The 3dδ level of BBe⁸⁺ at R = 0.6 bohr

An electron in ℝ³ has H = −½Δ − 5/r_A − 4/r_B in atomic units, with A and B fixed 0.6 apart. In ξ = (r_A+r_B)/0.6 and η = (r_B−r_A)/0.6, 3dδ has axial angular momentum m = 2, no node in ξ and no node in η. We enclose the 3dδ eigenvalue E.

Bounds are rounded outwards (lower ones down, upper ones up). Gaps and percentages come from the printed numbers, unless stated otherwise.

At R = 0 the level is the 3d state of charge 9, at −9/2. At large R, 3dδ becomes A's n = 3 parabolic state with n₁ = 0, n₂ = 0, at −25/18. The united-atom series −9/2 + (8/7)R² estimates −4.089, without proof.

With E = −(50/9)p², 2r_Ar_B(H−E) splits into
X = −∂(ξ²−1)∂ + 4/(ξ²−1) + p²(ξ²−1) − 5.4ξ on ξ > 1 and Y = −∂(1−η²)∂ + 4/(1−η²) + p²(1−η²) − 0.6η on |η| < 1.
Let α be X's lowest eigenvalue, and β Y's lowest. Both grow with p, and they cancel at the p of 3dδ. So any p and λ with α ≥ λ ≥ −β prove E ≥ −(50/9)p², and the reverse inequalities prove the reverse.

For a lower bound take p = 0.87 and λ = −6.62, and put ν = 5.4/2p = 90/29 and x = 1.74(ξ−1). Expand in Laguerre functions, f = x e^(−x/2) Σ cₖLₖ⁽²⁾(x), whose squared norms go as the binomials C(k+2,2). X is the diagonal 3.48(k+3/2) − ν(ν−1) − 5.4, plus D†D with D = x d/dx + x/2 − 61/29, minus 3.48/(x+3.48). D†D is a sum of squares that link neighbouring k. The last term is −1 plus more squares, since f²x/(x+3.48) is the minimum of (f−d)² + xd²/3.48 over a second series d with coefficients dₖ. Dropping the squares that reach k ≥ 2 can only lower X + 6.62. It leaves a diagonal tail ≥ 5.87 and this form, exact in the proof and rounded here:
−1.088c₀² + 7.176c₁² + (1.103c₀ + 3c₁)² + (c₀ − d₀)² + 3(c₁ − d₁)² + 0.8621(d₀ − d₁)².
Gaussian elimination, here and below on the exact form, gives the pivots 1.86 (d₀), 0.593 (c₀), 3.10 (d₁), 0.629 (c₁). Each negative one counts an eigenvalue under λ, and with no negative pivot, α ≥ −6.62.

On series Σ (2l+1)uₗPₗ⁽²⁾(η) of associated Legendre functions, Y − 6.62 has the form Σ C(l+2,4)[(2l+1)(l²+l−7.22)uₗ² + 0.6(l+3)(uₗ−uₗ₊₁)² + 0.7569(l+3)(l+4)(uₗ−uₗ₊₂)²/(2l+3)]. Dropping the squares that reach l ≥ 6 leaves a tail ≥ 34.78 and this symmetric 4×4 band matrix:
l | diagonal | to l+1 | to l+2 | pivot
2 | 0.1439 | −3 | −3.244 | 0.144
3 | 206.0 | −18 | −17.66 | 143
4 | 1810 | −63 | – | 1685
5 | 8851 | – | – | 8846
With no negative pivot, β ≥ 6.62 and E ≥ −(50/9)(0.87)² ≥ −4.205.

For an upper bound keep every square, but set the coefficients with k ≥ 2 or l ≥ 6 to zero, which can only raise α and β. At p = 0.865, λ = −6.65 and ν = 540/173, X + 6.65 gives
−1.182c₀² + 6.835c₁² + (1.121c₀ + 3c₁)² + 3(0.1214c₁)² + (c₀ − d₀)² + 3(c₁ − d₁)² + 0.8671(d₀ − d₁)² + 3.468d₁²,
which is about −1.1 at (d₀, c₀, d₁, c₁) = (3, 5, 0, −1), so α < −6.65. Y − 6.65 gives Σ C(l+2,4)[(2l+1)(l²+l−7.25)uₗ² + 0.6(l+3)(uₗ−uₗ₊₁)² + 0.748225(l+3)(l+4)(uₗ−uₗ₊₂)²/(2l+3)], which is about −0.043 at (u₂, u₃, u₄, u₅) = (1, 0, 0, 0). So β < 6.65 and E < −4.156.

Keeping N Laguerre and L Legendre terms, and tuning p, gives these bounds on E. The spreads are the distances between the two bounds on α, and on β, at the true p.
N | L | α spread | β spread | lower | upper | gap/(−E) | time
0 | 0 | – | – | −5.31 | none | – | 6 ms
2 | 2 | 0.002 | 0.6 | −4.51 | −4.18 | 7.9% | 7 ms
2 | 4 | 0.002 | 4×10⁻⁵ | −4.18903 | −4.18831 | 0.017% | 8 ms
3 | 4 | 4×10⁻⁵ | 4×10⁻⁵ | −4.188590 | −4.188551 | 0.00093% | 7 ms
4 | 6 | 3×10⁻⁶ | 8×10⁻¹⁰ | −4.1885596 | −4.1885581 | 3.6×10⁻⁵% | 10 ms
5 | 6 | 4×10⁻⁷ | 8×10⁻¹⁰ | −4.18855877 | −4.18855858 | 4.5×10⁻⁶% | 8 ms
The first row, with no squares, solves 6p + 2.7/p − 7.29/p² = 1. With long cuts but one whole group of squares omitted, the bound is −4.51 without p²(1−η²) (7.7% too low), −4.46 without D†D (6.5% too low), −4.46 without 0.6(1−η) (6.5% too low) and −4.42 without the differences of the dₖ (5.5% too low). The estimate −4.089 was 2.4% too high.

Uncertified, the eigenfunctions of X and Y for 3dδ have ⟨ξ⟩ = 3.387, ⟨ξ²⟩ = 13.04, ⟨η⟩ = 0.030 and ⟨η²⟩ = 0.146. So ⟨1/r_A⟩ = (10/3)(3.387 + 0.030)/(13.04 − 0.146) = 0.883, ⟨1/r_B⟩ = (10/3)(3.387 − 0.030)/(13.04 − 0.146) = 0.868. Their unrounded values give ⟨−½Δ⟩ = 3.70 and, by the virial theorem, dE/dR = 0.82.

Stretching BBe⁸⁺ in 3dδ, cuts that reach a gap of 0.01% before rounding give:
R | p | N | L | E
0.3 | 0.45 | 2 | 3 | [−4.4060, −4.4057]
0.6 | 0.87 | 3 | 4 | [−4.1886, −4.1885]
1 | 1.4 | 3 | 4 | [−3.8512, −3.8508]
1.5 | 2.0 | 3 | 5 | [−3.4614, −3.4613]
2.5 | 3.0 | 3 | 6 | [−2.8753, −2.8752]
5 | 5.2 | 3 | 8 | [−2.1697, −2.1695]